Weighted cluster bounds for the Hubbard model with exchange on the stub chain at n = 1

Spin-½ electrons move on an infinite one-dimensional lattice with sites A, B and C in each cell. Each cell's bonds, with the far end's cell offset in brackets, are of two types:
  α (backbone): A–B, B–A(1)
  β (stubs): A–C
Coordination numbers are 3 for A, 2 for B, and 1 for C.

  H = Σ_bonds [−t T_ij + J S_i·S_j] + Σ_sites (U/2) q_i²,

with T_ij = Σ_σ (c†_iσ c_jσ + h.c.), q_i = n_i − 1 and S_i the spin at i. Here t = 1, J = 1 and U = 3. There is n = 1 electron per site, and e is the ground-state energy per site. How well do clusters of 2 to 8 sites bound e from below?

Bounds are rounded outwards (lower ones down, upper ones up), and levels are rounded down unless marked “about”. Unless stated otherwise, gaps and percentages come from the printed numbers.

Single bonds. Sharing each site's terms equally among its bonds writes H as a sum of two-site operators h.
  α, 2 per cell (1 = A, 2 = B): h = −T_12 + S_1·S_2 + 0.5 q_1² + 0.75 q_2². Its covalent and even ionic singlets form [[−0.75, −2], [−2, 1.25]]. With N = 0 to 4 electrons the lowest levels are 1.25, 0.625 − 0.125√65 ≥ −0.3828, 0.25 − √5 ≥ −1.9861, 0.625 − 0.125√65 ≥ −0.3828 and 1.25.
  β, 1 per cell (1 = A, 2 = C): h = −T_12 + S_1·S_2 + 0.5 q_1² + 1.5 q_2². Its covalent and even ionic singlets form [[−0.75, −2], [−2, 2]]. The levels are 2, 1 − 0.5√5 ≥ −0.1181, 0.625 − 0.125√377 ≥ −1.8021, 1 − 0.5√5 ≥ −0.1181 and 2.
The minima add, so e ≥ [2 × (−1.9861) − 1.8021]/3 ≥ −1.9248.

Upper bounds come from trial states. Uncorrelated sites, filled at random so as to minimize just the on-site terms, have energy 0. A Hartree–Fock state (local spins up to 0.42, a net spin of 0.17 per site) gives e ≤ −0.7621. Matrix-product states of bond dimension 16 and 40 give e ≤ −0.8995 and −0.8996, the last with Sᶻ = 1/2 per cell. A gap is the distance from a lower bound to −0.8996, relative to the energy 0.8996 gained over the uncorrelated sites.

Anderson's clusters. Averaging a ground state over the lattice's symmetries keeps its energy and gives equivalent terms equal means. So if a cluster operator h has the same total coefficient, for each type of term, as one cell of H, then 3e = ⟨h⟩, which is at least the lowest level λ of h over all sectors of particle number and Sᶻ. Particle–hole symmetry makes a chemical potential unnecessary. A cluster's means refer to the lowest state of h, or to a mixture if there are several. The table gives the lower bound on e when each total is shared equally, and when the shares are optimized. Sites are named by position, so B1 is site B of cell 1.
row | sites | shape | bonds | largest sector | equal weights | optimized | gap | seconds
(a) | A0 B0 C0 | path | 1α 1β | 9 | −1.3798 | −1.3798 | 53% | <0.1
(b) | B0 A1 B1 C1 | star | 2α 1β | 36 | −0.9884 | −0.9884 | 9.9% | <0.1
(c) | A0 B0 C0 A1 C1 | path | 2α 2β | 100 | −1.1045 | −1.1045 | 23% | <0.1
(d) | A0 B0 A1 B1 C1 | tree | 3α 1β | 100 | −1.1341 | −0.9418 | 4.7% | 0.1
(e) | A0 B0 C0 A1 B1 C1 | tree | 3α 2β | 400 | −1.0264 | −0.9404 | 4.5% | 0.6
(f) | A0 B0 A1 B1 C1 A2 | tree | 4α 1β | 400 | −1.2447 | −0.9292 | 3.3% | 0.3
(g) | B0 A1 B1 C1 A2 B2 C2 | tree | 4α 2β | 1225 | −0.9500 | −0.9137 | 1.6% | 0.9
(h) | A0 B0 C0 A1 B1 C1 A2 C2 | tree | 4α 3β | 4900 | −1.0125 | −0.9272 | 3.1% | 10
With equal weights (c), (d), (e), (f) and (h) each lose to some smaller cluster. Optimized, (d) with 5 sites beats every equal-weight row.

Number the sites as listed, from 1. Row (d) has bonds α 12 23 34, β 35. Its optimized weights round to
  h = −0.32 T_12 − 1.01 T_23 − 0.67 T_34 − T_35 − 0.31 S_1·S_2 + S_2·S_3 + 1.31 S_3·S_4 + S_3·S_5 + 1.5 q_3² + 1.55 q_2² − 0.05 q_4² + 1.5 q_5².
With 0, 1, 2, … electrons the lowest levels are about 4.50, 1.48, −1.30, −2.54, −2.826, −2.828, −2.826, −2.54, −1.30, 1.48, 4.50. The proved minimum gives e ≥ −2.8285/3 ≥ −0.9429. A separate certificate, not shown, has less rounded coefficients, and its own minimum over all particle numbers gives −0.9418.

Row (e) has bonds α 12 24 45, β 13 46. Its optimized weights round to
  h = −0.39 T_12 − T_24 − 0.61 T_45 − 0.03 T_13 − 0.97 T_46 − 0.21 S_1·S_2 + 0.97 S_2·S_4 + 1.24 S_4·S_5 + 0.04 S_1·S_3 + 0.96 S_4·S_6 + 0.1 q_1² + 1.4 q_4² + 1.66 q_2² − 0.16 q_5² − 0.01 q_3² + 1.51 q_6².
The levels are about 4.50, 1.54, −1.22, −2.49, −2.68, −2.819, −2.821, −2.819, −2.68, −2.49, −1.22, 1.54, 4.50. The proved minimum gives e ≥ −2.8213/3 ≥ −0.9405. A separate certificate with less rounded coefficients gives −0.9404.

Row (f) has bonds α 12 23 34 46, β 35. Its optimized weights round to
  h = −0.39(T_12 + T_46)/2 − 1.61(T_23 + T_34)/2 − T_35 − 0.25(S_1·S_2 + S_4·S_6)/2 + 2.25(S_2·S_3 + S_3·S_4)/2 + S_3·S_5 + 1.5 q_3² + 1.5(q_2² + q_4²)/2 + 1.5 q_5².
The levels are about 4.50, 1.64, −0.97, −1.95, −2.752, −2.787, −2.788, −2.787, −2.752, −1.95, −0.97, 1.64, 4.50. The proved minimum gives e ≥ −2.7878/3 ≥ −0.9293. A separate certificate with less rounded coefficients gives −0.9292.

Row (g) has bonds α 12 23 35 56, β 24 57. In its certificate, h is the sum over rows of the coefficient times the average of the operators.
operators | equal share | mean at equal shares (uncertified) | optimized coefficient, rounded
T_ij on α bonds, total −2:
  T_12, T_56 | 1/2 | 1.00 | −0.58
  T_23, T_35 | 1/2 | 0.80 | −1.42
q_i² on B, total 1.5:
  q_1², q_6² | 2/3 | 0.12 | −0.25
  q_3² | 1/3 | 0.17 | 1.75
S_i·S_j on α bonds, total 2:
  S_1·S_2, S_5·S_6 | 1/2 | −0.33 | 1.08
  S_2·S_3, S_3·S_5 | 1/2 | −0.23 | 0.92
The terms that leave no choice add −(T_24 + T_57)/2 + 1.5(q_2² + q_5²)/2 + 1.5(q_4² + q_7²)/2 + (S_2·S_4 + S_5·S_7)/2.
The levels are about 4.50, 2.07, 0.20, −1.01, −2.11, −2.712, −2.742, −2.741, −2.742, −2.712, −2.11, −1.01, 0.20, 2.07, 4.50. The proved minimum gives e ≥ −2.7416/3 ≥ −0.9139. A separate certificate with less rounded coefficients gives −0.9137. Equal weights let ⟨T_12⟩ exceed ⟨T_23⟩ by 0.20, and the optimum brings both to about 0.83.

Reweighting (g) gains 0.0363, or 72% of its gap at equal weights. By the unrounded bounds of separate runs, reweighting only S_i·S_j gives 17% of that gain, only T_ij gives 10% and only q_i² gives 7%. Reweighting all but S_i·S_j gives 99%, all but T_ij gives 29% and all but q_i² gives 19%.

The gap 0.0141 of (g) splits among the terms of H by the difference of their uncertified means:
term | coefficient per site | mean in the bound | in the best trial state | part of the gap
T_ij on α bonds | −2/3 | 0.8277 | 0.7809 | 0.0312
T_ij on β bonds | −1/3 | 0.9496 | 0.9927 | −0.0144
q_i² on A | 0.5 | 0.2301 | 0.2246 | −0.0028
q_i² on B | 0.5 | 0.1552 | 0.1506 | −0.0023
q_i² on C | 0.5 | 0.1057 | 0.1090 | 0.0017
S_i·S_j on α bonds | 2/3 | −0.2667 | −0.2524 | 0.0095
S_i·S_j on β bonds | 1/3 | −0.3391 | −0.3658 | −0.0089
These approximate parts add up to 0.0140.

Result: −0.9137 ≤ e ≤ −0.8996, a gap of 1.6%. The lower bound comes from the separate certificate for row (g). The best mean-field energy found, −0.7621, is too high by 0.1375 to 0.1516.